Entropy of a five-state model with exclusions on the square lattice

Each site of the infinite square lattice is in one of the states a, b, c, d, e. Nearest neighbours may not form the pairs ce, de or ee, in either order. All allowed configurations have weight 1. Bound κ = lim Z^(1/N), where Z sums these weights on a rectangle of N sites with free boundaries. The entropy per site is ln κ.

Bounds are rounded outwards (lower ones down, upper ones up). Gaps and percentages come from the printed numbers.

Let λₙ and μₙ be the growth factors of Z per row on an open strip and on a cylinder, with rows of n sites. Building Z column by column instead uses a matrix S that is symmetric, because the weights are mirror symmetric. Rayleigh's principle for S, with half of a strip as trial vector, gives κ^(n−m) ≥ λₙ/λₘ for odd m < n, and tr Sⁿ gives κⁿ ≤ μₙ for even n (Calkin–Wilf).

Each growth factor is the top eigenvalue of a transfer matrix T. Rows equivalent under spatial symmetry, exchanging c with d or exchanging a with b form one class, as do those joined by a slash, which continue alike. Entry (i, j) sums the weights of all rows of class j that can follow one of class i. Rows that are forbidden, or that nothing can follow, are left out.

Strip of 1, on a, c, e: T = [2 2 1; 2 2 0; 2 0 0] has the characteristic factor x³ − 4x² − 2x + 4, so λ₁ ≈ 4.2491.
Strip of 2, on aa/ab, ac, ae, cc/cd: T = [4 8 4 4; 4 8 2 4; 4 4 2 0; 4 8 0 4] has the characteristic factor x³ − 18x² + 8x + 128, so λ₂ ≈ 17.094. Closing it changes nothing, so μ₂ = λ₂.
Strip of 3, on aaa/aab/aba, aac/abc, aae/abe, aca/acb, acc/acd, aea/aeb, cac/cad, cae, ccc/ccd/cdc, eae: T = [8 16 8 8 16 4 8 8 8 2; 8 16 4 8 16 4 8 4 8 0; 8 8 4 8 8 4 0 0 0 0; 8 16 8 8 16 0 8 8 8 2; 8 16 4 8 16 0 8 4 8 0; 8 16 8 0 0 0 8 8 0 2; 8 16 0 8 16 4 8 0 8 0; 8 8 0 8 8 4 0 0 0 0; 8 16 0 8 16 0 8 0 8 0; 8 0 0 8 0 4 0 0 0 0] maps (58, 54, 29, 56, 52, 32, 51, 27, 49, 15) to (4014, 3760, 2004, 3886, 3632, 2214, 3536, 1888, 3408, 1040), so 2004/29 ≤ λ₃ ≤ 1888/27. Numerically, λ₃ ≈ 69.533.
Cylinder of 3, on aaa/aab, aac/abc, aae/abe, acc/acd, ccc/ccd: T = [8 24 12 24 8; 8 24 8 24 8; 8 16 8 8 0; 8 24 4 24 8; 8 24 0 24 8] has the characteristic factor x³ − 72x² + 256x + 4096, so μ₃ ≈ 67.291.
Cylinder of 4, on aaaa/aaab/aabb/abab, aaac/aabc/abac, aaae/aabe/abae, aacc/aacd/abcc/abcd, acac/acad/acbc/acbd, acae/acbe, accc/accd/acdc, aeae/aebe, cccc/cccd/ccdd/cdcd: T = [16 64 32 64 32 32 64 8 16; 16 64 24 64 32 24 64 4 16; 16 48 24 32 16 16 16 4 0; 16 64 16 64 32 16 64 0 16; 16 64 16 64 32 16 64 4 16; 16 48 16 32 16 16 16 4 0; 16 64 8 64 32 8 64 0 16; 16 32 16 0 16 16 0 4 0; 16 64 0 64 32 0 64 0 16] maps (59, 57, 31, 55, 55, 30, 53, 17, 51) to (16168, 15612, 8460, 15056, 15124, 8212, 14568, 4692, 14080), so 8460/31 ≤ μ₄ ≤ 14080/51. Numerically, μ₄ ≈ 274.28.

Each eigenvalue lies between a Rayleigh quotient and the largest ratio (Tv)ᵢ/vᵢ of a positive vector (Collatz–Wielandt), and what follows uses those enclosures unrounded, or the exact values. The table takes the best m, and gives the least gap so far in ln κ over the entropy, Δ ≈ 1.40 per site. The time at n = 5 includes finding μ₅.
n | m | κ ≥ | κ ≤ | gap/Δ | time
2 | 1 | 4.0229 | 4.1345 | 2.0% | <0.01 s
3 | 1 | 4.0452 | – | 1.6% | <0.01 s
4 | 3 | 4.0680 | 4.0696 | 0.028% | 0.02 s
5 | 3 | 4.0684 | – | 0.021% | 0.1 s
6 | 5 | 4.068813 | 4.068843 | 0.00053% | 0.7 s
7 | 5 | 4.068820 | – | 0.00040% | 0.7 s
8 | 7 | 4.06882955 | 4.06883024 | 1.2×10⁻⁵% | 22 s

Parity matters here: μ₃^(1/3) = 4.0674 is below κ. In ln κ, the row n = 4 lies 0.015% of Δ below the best lower bound and 0.014% above the best upper one, whereas the naive λ₄^(1/4) = 4.101 lies 0.56% above the upper.

Altogether 1.40335537 ≤ ln κ ≤ 1.40335555. Averaging each interaction independently, like Pauling, gives κ ≈ 5 × (4/5)² = 3.2000, whose logarithm lies 17% of Δ below the lower bound.